Temple's bound for Li₂H₆¹¹⁺ as a piece of the simple cubic lattice

Nuclei 1–8, of charges 3, 1, 1, 1, 1, 1, 1, 3, are fixed at (0,0,0), (1,0,0), (1,0,1), (1,1,1), (2,0,0), (2,0,1), (2,1,1) and (3,1,1), in units of 0.6. An electron in ℝ³, at distances r₁, …, r₈ from them, has H = −½Δ − 3/r₁ − 1/r₂ − … − 1/r₇ − 3/r₈ in atomic units. We enclose its ground energy E from a trial function's mean ⟨H⟩ and variance σ².

Bounds are rounded outwards (lower ones down, upper ones up), and gaps come from the printed numbers. Each basis's ⟨H⟩ and Eckart's numerator are rounded up, and ρ and Eckart's denominator down.

The point group C₂ makes the sites within {1,8}, {2,7}, {3,6} and {4,5} equivalent. The distances, which the sums use unrounded, are
site | to 1 | to 2 | to 3 | to 4 | to 5 | to 6 | to 7 | to 8 | others' charge/distance, summed | ⟨H⟩ in its 1s orbital
1 | 0 | 0.6 | 0.849 | 1.04 | 1.2 | 1.34 | 1.47 | 1.99 | 7.57 | −11.9
2 | 0.6 | 0 | 0.6 | 0.849 | 0.6 | 0.849 | 1.04 | 1.47 | 13.7 | −8.87
3 | 0.849 | 0.6 | 0 | 0.6 | 0.849 | 0.6 | 0.849 | 1.34 | 13.1 | −8.87
4 | 1.04 | 0.849 | 0.6 | 0 | 1.04 | 0.849 | 0.6 | 1.2 | 12.0 | −8.65

The ground state has no node, so the group leaves it unchanged, and all trial functions below are invariant too. If ρ is at most the next level of that symmetry, then ⟨(H−E)(H−ρ)⟩ ≥ 0, so E ≥ ⟨H⟩ − σ²/(ρ − ⟨H⟩) once ⟨H⟩ < ρ. Birman–Schwinger with N Sturmian shells on each of the 8 sites and a bounded tail certifies these floors under the first three such levels:
N | lowest | second | third | time
2 | −18.4 | −14.4 | −11.4 | 20 ms
4 | −14.3 | −11.6 | −8.85 | 30 ms
6 | −13.9 | −10.7 | −8.71 | 0.1 s
8 | −13.8 | −10.5 | −8.69 | 1.7 s
9 | −13.78 | −10.42 | −8.677 | 2.3 s
So take ρ = −10.5.

As a first trial function u, add up
10e^(−6rᵢ²) for i = 1,8;
3e^(−0.8rᵢ²) + 9e^(−6rᵢ²) for i = 2,7;
8e^(−6rᵢ²) for i = 3,6;
−e^(−0.8rᵢ²) + 5e^(−6rᵢ²) for i = 4,5.
With T = −½Δ and V = T − H, normalized u has ⟨T⟩ = 3.18, ⟨V⟩ = 16.59, ‖Tu‖² = 28.7, 2⟨Tu,Vu⟩ = 136.2 and ⟨V²⟩ = 302.1. So ⟨H⟩ is in [−13.41, −13.40] and σ² = ‖Hu‖² − ⟨H⟩² ≈ 28.7 − 136.2 + 302.1 − 179.7, from unrounded integrals, is at most 14.9, which gives E ≥ −13.41 − 14.9/2.9 ≥ −18.6.

Now give each site Gaussians with exponents 0.15×2.5ʲ, j = 0–31 for s, 1–10 for p, 1–6 for d and 2–4 for f, and keep their combinations of that symmetry; the interval integrals take 21 s. Temple uses the Ritz vector, and Lehmann's bound is Temple's maximized over the basis, which grows in j or in angular momentum, whichever gives the smaller σ². The split is the percentage of σ² within 0.05 of a site, from 0.05 to 0.5, and beyond 0.5 (uncertified).
basis | size | ⟨H⟩ | σ² ≤ | split | Temple | Lehmann | its gap/(−E)
s, j≤3 | 16 | −13.41 | 10.2 | 35/53/12 | −17.0 | −15.9 | 18%
s, j≤6 | 28 | −13.64 | 8.03 | 73/24/3 | −16.2 | −14.9 | 9.2%
s, j≤10 | 44 | −13.651 | 2.78 | 49/42/9 | −14.54 | −14.33 | 4.9%
sp, j≤10 | 164 | −13.747 | 1.40 | 96/3/1 | −14.18 | −13.92 | 1.3%
sp, j≤15 | 184 | −13.7475 | 0.198 | 73/22/5 | −13.809 | −13.794 | 0.34%
sp, j≤20 | 204 | −13.7475 | 0.0699 | 25/62/13 | −13.770 | −13.765 | 0.13%
spd, j≤20 | 324 | −13.74873 | 0.0158 | 91/7/2 | −13.7536 | −13.7533 | 0.033%
spd, j≤25 | 344 | −13.748737 | 0.00290 | 54/37/9 | −13.74963 | −13.74953 | 0.0058%
spd, j≤31 | 368 | −13.748737 | 0.00154 | 13/71/16 | −13.74922 | −13.74912 | 0.0028%
spdf, j≤31 | 452 | −13.748752 | 0.000458 | 29/59/12 | −13.74890 | −13.74888 | 0.00093%
In the last row Temple's bound is 0.000458/3.25 ≈ 0.00014 under ⟨H⟩, and beats the Sturmian floor −13.78.

Raising the top exponent from 1431 to 139698 divides σ² by 7.1 and lifts Temple's bound by 0.37, while the unrounded ⟨H⟩ moves by 3×10⁻⁵. A missing cusp costs variance in proportion to (charge × ψ)² at the site. The best ψ has |ψ| = 1.2 at {1,8}, |ψ| = 0.90 at {2,7}, |ψ| = 0.84 at {3,6} and |ψ| = 0.63 at {4,5}, which, counting every site, predicts shares of 87%, 5%, 5% and 3%; within 0.05 of the sites, the row sp, j≤10 has 87%, 5%, 5% and 3% (rounded to total 100%). In the row sp, j≤10, Lehmann's vector cuts Temple's error, measured from −13.748752, 2.5-fold although only 84% of it is the wanted state; 16% is the last row's second Ritz state, at −10.3.

Leaving out some of the 452 functions moves the two unrounded bounds as follows:
left out | ⟨H⟩ rises by | Lehmann falls by
j>10 | 3.6×10⁻⁵ | 0.15
exponents up to 0.375 | 1.5×10⁻⁷ | 1.7×10⁻⁶
p | 0.0011 | 0.026
d | 0.00060 | 0.0063
f | 1.4×10⁻⁵ | 0.00023
those on {1,8} | 0.074 | 0.089
those on {2,7} | 0.0065 | 0.27
those on {3,6} | 0.0063 | 0.12
those on {4,5} | 0.0030 | 0.086

The second level's floor from N = 2, −14.4, is under E itself and can't serve as ρ. With ρ = −11.6 from N = 4, Temple's last gap would be 0.00021 in place of 0.00014. Ignoring symmetry, ρ couldn't exceed the first excited level, about −12.38 (uncertified), which would widen the gap at least 2.3-fold. Lehmann's method with two levels under ρ = −8.68 gives E ≥ −13.74884. Its floor for the second level of this symmetry, with the second Ritz value, puts that level in [−10.30350, −10.30316], which is [3.44525, 3.44568] above E. By Eckart's inequality, at most (⟨H⟩ − E)/(ρ − E) ≤ 8.8×10⁻⁵/3.24 ≤ 2.8×10⁻⁵ of the last Ritz vector's squared norm lies outside the true state. Altogether −13.74884 ≤ E ≤ −13.748752.